Local energies for the quantum dimer model on a graph of twelve sites and 17 bonds

The bonds ⟨ij⟩ are 1–2, 1–3, 2–4, 2–5, 3–5, 3–6, 4–7, 4–8, 5–8, 5–9, 6–9, 7–10, 8–10, 8–11, 9–11, 10–12, 11–12. The states are the coverings of all sites by disjoint bonds. Each way of re-pairing two dimers has amplitude −t, and adds v to the energy of the covering that allows it. Enclose the lowest eigenvalue E₀ for
  (a) t = 1; v = −2
  (b) t = 3; v = −4
  (c) t = 2; v = −1

Bounds are rounded outwards (lower ones down, upper ones up). Percentages come from the rounded numbers as printed.

(a) No off-diagonal element is positive, so by Perron–Frobenius some ground state is nonnegative and has every symmetry. Up to the site permutations (1 6)(2 9)(4 11)(7 12) and (1 12)(2 11)(3 10)(4 9)(5 8)(6 7), the amplitudes (with their weights) are ψ₁ on [1–2 3–5 4–7 6–9 8–10 11–12] (1), ψ₂ on [1–2 3–5 4–7 6–9 8–11 10–12] (4), ψ₃ on [1–2 3–6 4–7 5–8 9–11 10–12] (2), ψ₄ on [1–2 3–6 4–7 5–9 8–11 10–12] (2), ψ₅ on [1–2 3–6 4–8 5–9 7–10 11–12] (2). The weight w counts the configurations that share an amplitude. H is symmetric for the squared norm Σ wψ², and ⟨H⟩ = Σ wψ(Hψ)/Σ wψ². On the amplitudes, H acts as
  (Hψ)₁ = −8ψ₁ − 4ψ₂
  (Hψ)₂ = −ψ₁ − 6ψ₂ − ψ₄ − ψ₅
  (Hψ)₃ = −2ψ₃ − ψ₄
  (Hψ)₄ = −2ψ₂ − ψ₃ − 6ψ₄
  (Hψ)₅ = −2ψ₂ − 4ψ₅
The row sums are −12, −9, −3, −9, −6, so E₀ ≥ −12 (Gershgorin).

For any positive ψ, the lowest level is a weighted average of the entry-by-entry ratios Hψ/ψ, as the overlap of ψ with that nonnegative ground state shows. So the least ratio is a lower bound (Barta), while ⟨H⟩ is an upper bound. ψ = (2, 1, 1, 1, 1) gives Hψ = (−20, −10, −3, −9, −6), with ratios −10, −10, −3, −9, −6. The least gives E₀ ≥ −10, and ⟨H⟩ = (−40 − 40 − 6 − 18 − 12)/(4 + 4 + 2 + 2 + 2) = −58/7 ≤ −8.2857.

ψ = (20, 8, 1, 5, 3) gives Hψ = (−192, −76, −7, −47, −28), with ratios of about −9.6, −9.5, −7, −9.4, −9.33. The least gives E₀ ≥ −48/5 = −9.6, and ⟨H⟩ = (−3840 − 2432 − 14 − 470 − 168)/(400 + 256 + 2 + 50 + 18) = −1154/121 ≤ −9.5371.

ψ = (57, 22, 2, 13, 8) gives Hψ = (−544, −210, −17, −124, −76), with ratios of about −9.54, −9.55, −8.5, −9.54, −9.5. The least gives E₀ ≥ −105/11 ≥ −9.5455, and ⟨H⟩ = (−31008 − 18480 − 68 − 3224 − 1216)/(3249 + 1936 + 8 + 338 + 128) ≤ −9.5416.

Hence −9.5455 ≤ E₀ ≤ −9.5416, a gap of 0.25% of the trial energy's depth below the best unsymmetrized configuration (at −8). Numerically (uncertified) E₀ ≈ −9.54184, so the lower bound has 94% of the slack.

(b) Now
  (Hψ)₁ = −16ψ₁ − 12ψ₂
  (Hψ)₂ = −3ψ₁ − 12ψ₂ − 3ψ₄ − 3ψ₅
  (Hψ)₃ = −4ψ₃ − 3ψ₄
  (Hψ)₄ = −6ψ₂ − 3ψ₃ − 12ψ₄
  (Hψ)₅ = −6ψ₂ − 8ψ₅
The row sums are −28, −21, −7, −21, −14, so E₀ ≥ −28.

ψ = (4, 2, 1, 2, 1) gives Hψ = (−88, −45, −10, −39, −20), with ratios −22, −22.5, −10, −19.5, −20. The least gives E₀ ≥ −45/2 = −22.5, and ⟨H⟩ = (−352 − 360 − 20 − 156 − 40)/(16 + 16 + 2 + 8 + 2) = −232/11 ≤ −21.0909.

ψ = (8, 4, 1, 3, 2) gives Hψ = (−176, −87, −13, −63, −40), with ratios −22, −21.75, −13, −21, −20. The least gives E₀ ≥ −22, and ⟨H⟩ = (−1408 − 1392 − 26 − 378 − 160)/(64 + 64 + 2 + 18 + 8) = −841/39 ≤ −21.5641.

ψ = (87, 41, 5, 27, 18) gives Hψ = (−1884, −888, −101, −585, −390), with ratios of about −21.66, −21.66, −20.2, −21.67, −21.67. The least gives E₀ ≥ −65/3 ≥ −21.6667, and ⟨H⟩ = (−163908 − 145632 − 1010 − 31590 − 14040)/(7569 + 6724 + 50 + 1458 + 648) ≤ −21.6535.

Hence −21.6667 ≤ E₀ ≤ −21.6535, a gap of 0.23% of the trial energy's depth below the best unsymmetrized configuration (at −16). Numerically E₀ ≈ −21.6540, so the lower bound has 96% of the slack.

(c) Now
  (Hψ)₁ = −4ψ₁ − 8ψ₂
  (Hψ)₂ = −2ψ₁ − 3ψ₂ − 2ψ₄ − 2ψ₅
  (Hψ)₃ = −ψ₃ − 2ψ₄
  (Hψ)₄ = −4ψ₂ − 2ψ₃ − 3ψ₄
  (Hψ)₅ = −4ψ₂ − 2ψ₅
The row sums are −12, −9, −3, −9, −6, so E₀ ≥ −12.

ψ = (6, 4, 1, 3, 3) gives Hψ = (−56, −36, −7, −27, −22), with ratios of about −9.33, −9, −7, −9, −7.33. The least gives E₀ ≥ −28/3 ≥ −9.3334, and ⟨H⟩ = (−336 − 576 − 14 − 162 − 132)/(36 + 64 + 2 + 18 + 18) = −610/69 ≤ −8.8405.

ψ = (8, 5, 1, 4, 3) gives Hψ = (−72, −45, −9, −34, −26), with ratios of about −9, −9, −9, −8.5, −8.67. The least gives E₀ ≥ −9, and ⟨H⟩ = (−576 − 900 − 18 − 272 − 156)/(64 + 100 + 2 + 32 + 18) = −961/108 ≤ −8.8981.

ψ = (83, 51, 10, 38, 30) gives Hψ = (−740, −455, −86, −338, −264), with ratios of about −8.92, −8.92, −8.6, −8.89, −8.8. The least gives E₀ ≥ −455/51 ≥ −8.9216, and ⟨H⟩ = (−61420 − 92820 − 1720 − 25688 − 15840)/(6889 + 10404 + 200 + 2888 + 1800) ≤ −8.9034.

Hence −8.9216 ≤ E₀ ≤ −8.9034, a gap of 0.37% of the trial energy's depth below the best unsymmetrized configuration (at −4). Numerically E₀ ≈ −8.9037, so the lower bound has 98% of the slack.